⁹⁵Rh in the f5/2–p3/2–p1/2–g9/2 shell model with a quadrupole force, spin 7/2

⁹⁵Rh is modelled as 17 protons outside an inert ⁷⁸Ni core, in the finite basis of the orbits 0f5/2, 1p3/2, 1p1/2 and 0g9/2 at ε = 0, 1.1, 2.5 and 4 MeV. They interact only through the force −0.07 MeV·(r₁r₂/b²)² P₂(cos θ₁₂) between distinct nucleons, for oscillator orbitals of length b. Bound E, the lowest of the 292 levels with spin I = 7/2 and either parity.

After allowing for any numerical error, bounds are rounded outwards (lower ones down, upper ones up). Gaps come from the printed numbers.

Some diagonal elements of the interaction V, in MeV:
p3/2–p3/2, J = 0, 2: −0.283, 0.170
p3/2–p1/2, J = 1, 2: 0.283, 0.057
p3/2–g9/2, J = 3…6: −0.231, 0.105, 0.210, −0.126
p1/2–p1/2, J = 0: 0
p1/2–g9/2, J = 4, 5: 0, 0
g9/2–g9/2, J = 0, 2, 4, 6, 8: −0.513, −0.334, −0.008, 0.249, 0.093
Between J = 0 pairs in f5/2, p3/2, p1/2, g9/2, V ≈ [−0.324, −0.069, −0.339, 0; −0.069, −0.283, −0.401, 0; −0.339, −0.401, 0, 0; 0, 0, 0, −0.513].

Average over all determinants of (f5/2)⁶ (p3/2)⁴ (p1/2)² (g9/2)⁵. Pair counts times means of the unrounded V are 15·0.065 for f5/2–f5/2, 24·0.014 for f5/2–p3/2, 12·0.098 for f5/2–p1/2, 6·0.095 for p3/2–p3/2, 8·0.142 for p3/2–p1/2 and 10·0.057 for g9/2–g9/2, with a mean of 0 for the other 61 pairs. With Σε = 29.4, this centroid, taken without regard to spin, is 34.16.

H is the sum over 136 pairs of V + (ε₁ + ε₂)/16, whose lowest eigenvalues are at least −0.611 (J = 0⁺), −0.381 (J = 2⁺), −0.168 (J = 0⁺), −0.142 (J = 1⁺), −0.129 (J = 2⁺) and −0.081 (J = 2⁻). So E ≥ 136·(−0.611) ≥ −83.10. By Sasaki's bound one pair state holds at most (17 − 1)/2 = 8 pairs, so filling the multiplets gives E ≥ 8·(−0.611) + 40·(−0.381) + 8·(−0.168) + 24·(−0.142) + 40·(−0.129) + 16·(−0.081) ≥ −31.34.

Minimizing ⟨H⟩ over two-body density matrices that obey necessary conditions gives a lower bound. Coupled to good angular momentum, the matrix has 65 entries, with ⟨I²⟩ = 63/4 (which fixes the spin only on average). D, Q and G require ⟨O†O⟩ ≥ 0 for O = aa, a†a† and a†a, and T1 and T2 require ⟨O†O + OO†⟩ ≥ 0 for a†a†a† and a†a†a, in blocks labelled by the rank and parity of O. Where a row's optimum clearly violates a block not yet imposed, one is named.
conditions | blocks, largest size | E ≥ | gap | violated eigenvalue | time
D | 13, 6 | −57.71 | 12485% | G(1⁺): −31 | 30 ms
DQ | 26, 6 | 31.71 | 236% | G(3⁺): −0.95 | 40 ms
DG | 29, 9 | 31.81 | 222% | Q(6⁺): −0.12 | 80 ms
DQG | 42, 9 | 32.89 | 74% | T2(3/2⁺): −0.42 | 80 ms
+T1 | 63, 16 | 33.24 | 26% | T2(3/2⁺): −0.073 | 0.2 s
+T2 | 88, 50 | 33.31 | 16% | – | 1 s
From above, diagonalization in the better parity sector (881 states, 0.3 s) gives 33.43. So 33.31 ≤ E ≤ 33.43 MeV, with the lower bound from the +T2 row, whose own certificate isn't printed. Gaps to that upper bound are shares of 0.73 MeV, the trial state's gain below the centroid.

In the trial state, the DQG certificate's squares make up its gap of 0.54 MeV (G 66%, Q 32%, D 2%). Of its 16 G blocks, these matter most. Listed, from unrounded values, are the lowest eigenvalue at the DQ optimum, the MeV lost if the block is dropped, and its squares' value in the trial state.
block | eigenvalue | loss | value
(3⁺) | −0.95 | 0.34 | 0.21
(4⁺) | 0.00 | 0.025 | 0.14

The orbits' occupations (uncertified), and the number of pairs in the fullest J = 0 state:
optimum | f5/2 | p3/2 | p1/2 | g9/2 | pairs
DQ | 6.00 | 4.00 | 2.00 | 5.00 | 4.63
DQG | 6.00 | 4.00 | 2.00 | 5.00 | 1.00
+T1 | 6.00 | 4.00 | 2.00 | 5.00 | 1.07
+T2 | 6.00 | 4.00 | 2.00 | 5.00 | 1.44
diagonalization | 6.00 | 4.00 | 2.00 | 5.00 | 1.00

The lowest level of each of these spins, with the same H, has these two lower bounds and upper bound:
I | DQG | +T2 | E ≤
1/2 | 32.77 | 33.18 | 33.60
3/2 | 32.79 | 33.21 | 33.78
5/2 | 32.83 | 33.25 | 33.49
7/2 | 32.89 | 33.31 | 33.43
9/2 | 32.96 | 33.38 | 33.52
11/2 | 33.04 | 33.47 | 33.79
13/2 | 33.15 | 33.58 | 33.69
These figures can't order I = 1/2, 3/2, 5/2 or 9/2 against I = 7/2. Above the I = 7/2 level, I = 13/2 lies at 0.15 to 0.38 and I = 11/2 lies at 0.04 to 0.48 MeV.